Temple's bound for an excited level of H₅⁴⁺ as a piece of the face-centred cubic lattice

Nuclei 1–5, each of charge 1, are fixed at (0,0,0), (0,1,1), (1,0,1), (1,1,2) and (2,2,2), in units of 4/√2. An electron in ℝ³, at distances r₁, …, r₅ from them, has H = −½Δ − 1/r₁ − … − 1/r₅ in atomic units. We enclose the lowest level E that transforms like x−y under Cs, about the centroid, from a trial function's mean ⟨H⟩ and variance σ².

Bounds are rounded outwards (lower ones down, upper ones up), and gaps come from the printed numbers. Each basis's ⟨H⟩ and Eckart's numerator are rounded up, and ρ and Eckart's denominator down.

The point group Cs makes the sites within {2,3} equivalent. The distances, which the sums use unrounded, are
site | to 1 | to 2 | to 3 | to 4 | to 5 | others' charge/distance, summed
1 | 0 | 4 | 4 | 6.93 | 9.80 | 0.746
2 | 4 | 0 | 4 | 4 | 6.93 | 0.894
4 | 6.93 | 4 | 4 | 0 | 4 | 0.894
5 | 9.80 | 6.93 | 6.93 | 4 | 0 | 0.641

All trial functions below have E's symmetry. If ρ is at most the next level of that symmetry, then ⟨(H−E)(H−ρ)⟩ ≥ 0, so E ≥ ⟨H⟩ − σ²/(ρ − ⟨H⟩) once ⟨H⟩ < ρ. Birman–Schwinger with N Sturmian shells on each of the 5 sites and a bounded tail certifies these floors under the first three such levels:
N | lowest | second | third | time
2 | −2.73 | −1.71 | −1.70 | 40 ms
4 | −1.65 | −1.01 | −0.979 | 40 ms
6 | −1.43 | −0.909 | −0.824 | 0.1 s
8 | −1.37 | −0.894 | −0.789 | 0.4 s
11 | −1.349 | −0.8894 | −0.7804 | 2.6 s
So take ρ = −0.89.

As a first trial function u, add up
3e^(−0.12rᵢ²) + 10e^(−0.6rᵢ²) + 6e^(−4rᵢ²) for i = 2, and its negative for i = 3.
With T = −½Δ and V = T − H, normalized u has ⟨T⟩ = 0.648, ⟨V⟩ = 1.966, ‖Tu‖² = 1.228, 2⟨Tu,Vu⟩ = 4.178 and ⟨V²⟩ = 4.960. So ⟨H⟩ is in [−1.318, −1.317] and σ² = ‖Hu‖² − ⟨H⟩² ≈ 1.228 − 4.178 + 4.960 − 1.737, from unrounded integrals, is at most 0.273, which gives E ≥ −1.318 − 0.273/0.427 ≥ −1.96.

Now give each site Gaussians with exponents 0.012×2.5ʲ, j = 0–32 for s, 0–16 for p, 0–7 for d and 2–5 for f, and keep their combinations of that symmetry; the interval integrals take 18 s. Temple uses the Ritz vector, and Lehmann's bound is Temple's maximized over the basis, which grows in j or in angular momentum, whichever gives the smaller σ². The split is the percentage of σ² within 0.1 of a site, from 0.1 to 1, and beyond 1 (uncertified).
basis | size | ⟨H⟩ | σ² ≤ | split | Temple | Lehmann | its gap/(−E)
s, j≤4 | 5 | −1.283 | 0.351 | 37/53/10 | −2.18 | −1.85 | 42%
s, j≤7 | 8 | −1.327 | 0.218 | 84/13/3 | −1.83 | −1.66 | 25%
s, j≤11 | 12 | −1.3283 | 0.0470 | 87/2/11 | −1.436 | −1.423 | 7.1%
s, j≤16 | 17 | −1.3283 | 0.0102 | 42/7/51 | −1.352 | −1.351 | 1.7%
sp, j≤16 | 119 | −1.3347 | 0.00515 | 82/1/17 | −1.347 | −1.346 | 0.85%
sp, j≤21 | 124 | −1.33478 | 0.00134 | 32/4/64 | −1.3378 | −1.3376 | 0.21%
spd, j≤21 | 212 | −1.33535 | 0.000573 | 75/3/22 | −1.3367 | −1.3366 | 0.094%
spd, j≤26 | 217 | −1.335356 | 0.000187 | 24/8/68 | −1.33578 | −1.33572 | 0.027%
spdf, j≤26 | 281 | −1.335397 | 5.61×10⁻⁵ | 78/4/18 | −1.33553 | −1.33552 | 0.0092%
spdf, j≤32 | 287 | −1.3353978 | 1.56×10⁻⁵ | 21/14/65 | −1.335433 | −1.335427 | 0.0022%
In the last row Temple's bound is 1.56×10⁻⁵/0.445 ≈ 3.5×10⁻⁵ under ⟨H⟩, and beats the Sturmian floor −1.349.

Raising the top exponent from 7.3 to 286 divides σ² by 4.6 and lifts Temple's bound by 0.39, while the unrounded ⟨H⟩ moves by 0.001.

Leaving out some of the 287 functions moves the two unrounded bounds as follows:
left out | ⟨H⟩ rises by | Lehmann falls by
j>11 | 5.3×10⁻⁶ | 0.035
exponents up to 0.03 | 4.8×10⁻⁸ | 1.4×10⁻⁷
p | 0.0011 | 0.0030
d | 0.00044 | 0.00088
f | 4.1×10⁻⁵ | 0.00020
those on {1} | 5.2×10⁻⁵ | 0.00011
those on {2,3} | 0.18 | 0.23
those on {4} | 0.00011 | 0.00013
those on {5} | 3.1×10⁻⁷ | 5.7×10⁻⁷

The second level's floor from N = 2, −1.71, is under E itself and can't serve as ρ. With ρ = −1.01 from N = 4, Temple's last gap would be 4.8×10⁻⁵ in place of 3.5×10⁻⁵. Lehmann's method with two levels under ρ = −0.781 gives E ≥ −1.335421. Its floor for the second level of this symmetry, with the second Ritz value, puts that level in [−0.88816, −0.88789], which is [0.44723, 0.44754] above E. By Eckart's inequality, at most (⟨H⟩ − E)/(ρ − E) ≤ 2.4×10⁻⁵/0.445 ≤ 5.4×10⁻⁵ of the last Ritz vector's squared norm lies outside the true state. Altogether −1.335421 ≤ E ≤ −1.3353978.